²¹F in Elliott's model with spin–orbit coupling: Casimir bounds

²¹F is modelled as one proton and four neutrons in the sd shell, a finite basis of six oscillator orbitals, outside ¹⁶O. In MeV,
H = −0.02 Q·Q − 2 Σl·s,
where Q = Σ √(16π/5) r²Y₂ is Elliott's quadrupole operator within the shell (oscillator length 1), and Σl·s is the spin–orbit coupling. Bound the ground-state energy E.

Bounds are rounded outwards (lower ones down, upper ones up). Gaps come from the printed numbers.

E is at least the sum of the terms' separate minima, which group theory bounds. Q·Q = 4C − 3L(L + 1) ≤ 4C, with the SU(3) Casimir C = λ² + μ² + λμ + 3λ + 3μ. The orbital symmetry is a Young diagram of 5 boxes, with at most four columns (for the four spin–isospin states), the first two holding at least 4. Its greatest C comes from giving its rows to orbitals (n_z, n_x, n_y) in an extreme order, with λ = Σ(n_z − n_x) and μ = Σ(n_x − n_y). For [3 2],
3·(2,0,0) + 2·(1,1,0) = (8, 2, 0), so (λ, μ) = (6, 2) and C = 76.
The five diagrams are:
diagram | quanta | (λ, μ) | C | −0.08 C
[3 2] | (8, 2, 0) | (6, 2) | 76 | −6.08
[3 1 1] | 3·(2,0,0) + (1,1,0) + (1,0,1) = (8, 1, 1) | (7, 0) | 70 | −5.6
[2 2 1] | 2·(2,0,0) + 2·(1,1,0) + (1,0,1) = (7, 2, 1) | (5, 1) | 49 | −3.92
[2 1 1 1] | 2·(2,0,0) + (1,1,0) + (1,0,1) + (0,2,0) = (6, 3, 1) | (3, 2) | 34 | −2.72
[1 1 1 1 1] | (2,0,0) + (1,1,0) + (1,0,1) + (0,2,0) + (0,1,1) = (4, 4, 2) | (0, 2) | 10 | −0.8

Next, l·s is 1 in d5/2, 0 in s1/2 and −3/2 in d3/2. Filling in that order with protons and with neutrons, Σl·s ≤ [1·1] + [4·1] = 5. Together, E ≥ −6.08 − 2·5 = −16.08 MeV.

The density-matrix conditions DQG (⟨O†O⟩ ≥ 0 for O quadratic in the nucleon operators) and T1, T2 (⟨O†O + OO†⟩ ≥ 0 for cubic O), averaged over isospin with ⟨T²⟩ ≥ 15/4, treat the terms together. The caps Q·Q ≤ 304 and Σl·s ≤ 5 can be added to them. Gaps to the best upper bound are shares of the quadrupole energy's cap, 6.08 MeV, and the relaxations' means are uncertified.
method | bound | gap | ⟨Q·Q⟩ | ⟨Σl·s⟩ | time
separate minima | ≥ −16.08 | 51% | – | – | –
DQG | ≥ −14.05 | 18% | 254.24 | 4.48 | 70 ms
DQG, caps | ≥ −14.05 | 18% | 254.24 | 4.48 | 70 ms
DQG, T1, T2 | ≥ −13.78 | 13% | 233.07 | 4.56 | 0.8 s
DQG, T1, T2, caps | ≥ −13.78 | 13% | 233.07 | 4.56 | 0.8 s
Hartree–Fock | ≤ −12.52 | – | 149.53 | 4.77 | 0.1 s
diagonalization | ≤ −12.98 | – | 179.39 | 4.70 | 30 ms

With T1 and T2, the caps add nothing to these digits. In the best trial state, the terms fall short of their caps by 0.02·(304 − 179.39) ≈ 2.49 MeV (Q·Q) and 2·(5 − 4.70) ≈ 0.60 MeV (Σl·s). In all, −13.78 ≤ E ≤ −12.98 MeV, with the lower bound from the row for DQG, T1 and T2, whose own certificate isn't printed. Since no other term can pass its cap, the ground state has ⟨Q·Q⟩ ≥ (12.98 − 2·5)/0.02 ≥ 149.